Lower bounds from smaller clusters, for charges (−2, −2, +3, +3, −2) of masses (10, 10, 5, 5, 1)

Five point charges move in continuous three-dimensional space, with H = Σ pᵢ²/2mᵢ + Σᵢ<ⱼ qᵢqⱼ/rᵢⱼ and ħ = 1. Particles 1 to 5 have charges −2, −2, +3, +3, −2 and masses 10, 10, 5, 5, 1. E is the bottom of the spectrum, at zero total momentum, with identical particles symmetric in space. Labels such as 13 name groups of particles. Bound E by splitting H.

Bounds are rounded outwards (lower ones down, upper ones up). Gaps, and percentages of them, come from the printed numbers.

If H is split into pieces, E is at least the sum of their ground energies. An attraction −g/r with kinetic energy νk²/2, where the momentum k is conjugate to the separation, has the ground energy −g²/(2ν). An isolated pair has ν = 1/mᵢ + 1/mⱼ:
attracting pairs | g | ν | energy alone
13, 14, 23, 24 | 6 | 0.3 | −60
35, 45 | 6 | 1.2 | −15

Drop the repulsions (12, 15, 25, 34) and divide each particle's kinetic energy equally among its attractions. Rounded down, the pairs get ν₁₃ = ν₁₄ = ν₂₃ = ν₂₄ = 0.1166; ν₃₅ = ν₄₅ = 17/30, so E ≥ −½[4 × 36/0.1166 + 2 × 36/(17/30)] ≥ −681.03. Better, particle 1 gives 0.5 to 13 and 0.5 to 14; 2 gives 0.5 to 23 and 0.5 to 24; 3 gives 0.5 to 13 and 0.5 to 23; 4 gives 0.5 to 14 and 0.5 to 24; 5 gives 0.5 to 35 and 0.5 to 45. Then ν₁₃ = ν₁₄ = ν₂₃ = ν₂₄ = 0.15; ν₃₅ = ν₄₅ = 0.5, and E ≥ −½[4 × 36/0.15 + 2 × 36/0.5] = −552.00.

At zero total momentum p₁ can be eliminated, and any combination Σcₙpₙ with cⱼ − cᵢ = 1 (and c₁ = 0) is conjugate to the separation of i and j. A semidefinite program picks
k₁₃ = 0.485p₂ + p₃ + 0.322p₄ + 0.463p₅, ν₁₃ = 0.212
k₁₄ = 0.485p₂ + 0.322p₃ + p₄ + 0.463p₅, ν₁₄ = 0.212
k₂₃ = −0.485p₂ + 0.515p₃ − 0.162p₄ − 0.022p₅, ν₂₃ = 0.212
k₂₄ = −0.485p₂ − 0.162p₃ + 0.515p₄ − 0.022p₅, ν₂₄ = 0.212
k₃₅ = −0.071p₃ + 0.019p₄ + 0.929p₅, ν₃₅ = 0.583
k₄₅ = 0.019p₃ − 0.071p₄ + 0.929p₅, ν₄₅ = 0.583
To three decimals, Σνk² is 0.199p₂² + 0.299p₃² + 0.299p₄² + 1.097p₅² + 0.199p₂·p₃ + 0.199p₂·p₄ + 0.199p₂·p₅ + 0.199p₃·p₄ + 0.2p₃·p₅ + 0.2p₄·p₅, and twice the kinetic energy is 0.2p₂² + 0.3p₃² + 0.3p₄² + 1.1p₅² + 0.2p₂·p₃ + 0.2p₂·p₄ + 0.2p₂·p₅ + 0.2p₃·p₄ + 0.2p₃·p₅ + 0.2p₄·p₅. Unrounded, the latter minus the former is positive semidefinite. So E ≥ −½[4 × 36/0.212 + 2 × 36/0.583] ≥ −401.38.

A triple can also keep part of a repulsion. Each takes a positive part of the kinetic form, which fixes its three ν (rounded here, with their shares of the isolated values; the rest of each is spent in triples that lack that pair). Its energy is at least inf (hφ)/φ for its Hamiltonian h and any φ > 0 (Barta). Here log φ is a polynomial of 255 terms in compactified distances, and Bernstein expansions verify the infimum. With optimized shares:
134 (and likewise 234): potential −3.54/r₁₃ − 3.54/r₁₄ + 4.05/r₃₄, with ν₁₃ = 0.1484 (49%), ν₁₄ = 0.1484 (49%), ν₃₄ = 0.0273 (6.8%). Its pair 13 alone would have −42.22, and the triple is above −42.615.
123 (and likewise 124): potential −1.68/r₁₃ − 1.68/r₂₃ + 2/r₁₂, with ν₁₃ = 0.08306 (28%), ν₂₃ = 0.08306 (28%), ν₁₂ = 0.00143 (0.72%). Its pair 13 alone would have −16.99, and the triple is above −17.250.
135 (and likewise 145, 235, 245): potential −0.78/r₁₃ − 2.28/r₃₅ + 2/r₁₅, with ν₁₃ = 0.03548 (12%), ν₃₅ = 0.28632 (24%), ν₁₅ = 0.12231 (11%). Its pair 35 alone would have −9.078, and the triple is above −9.436.
345: potential −1.44/r₃₅ − 1.44/r₄₅ + 0.9/r₃₄, with ν₃₅ = 0.3164 (26%), ν₄₅ = 0.3164 (26%), ν₃₄ < 0.0001. Its pair 35 alone would have −3.277, and the triple is above −5.519.
So E ≥ −2 × 42.615 − 2 × 17.250 − 4 × 9.436 − 5.519 ≥ −163.00.

From above, 300 correlated Gaussians give E ≤ −125.87, in ball arithmetic. Relative to that energy:
pieces | E ≥ | gap | seconds
pairs, equal shares | −681.03 | 441% | –
pairs, tuned shares | −552.00 | 339% | –
pairs, mixed momenta | −401.38 | 219% | 0.02
triples | −163.00 | 29% | 88
Thus −163.00 ≤ E ≤ −125.87, from the row for triples. Triples close 87% of the gap that pairs leave.

The rest is uncertified. The triples' own trial energies add up to −160.49, so up to about 6.8% of their gap comes from bounding them, and the rest from the splitting. With the repulsions dropped, the best triples would give about −386. In the Gaussian state the repulsion is 37.0 (12), 27.0 (15, 25) and 68.0 (34), or 48% of the pairs' gap of 275.51. Each triple's mean in that state exceeds its bound. The last column is the loss, relative to |E|, of the best splitting without that triple and its copies.
triple | mean | excess, over all copies | loss without it
134 (×2) | −37.280 | 10.670 | 67%
123 (×2) | −13.260 | 7.980 | 32%
135 (×4) | −5.923 | 14.052 | 23%
345 | −1.104 | 4.415 | 2.8%

The relaxations' optimal ⟨1/r⟩, beside the Gaussian state's:
pairs | coupling | pairs' optimum | triples' optimum | Gaussians
12 | +4 | dropped | 6.4 | 9.26
13, 14, 23, 24 | −6 | 28.3 | 14 | 14.2
15, 25 | +4 | dropped | 1.9 | 3.38
34 | +9 | dropped | 3.5 | 7.56
35, 45 | −6 | 10.3 | 4.7 | 3.50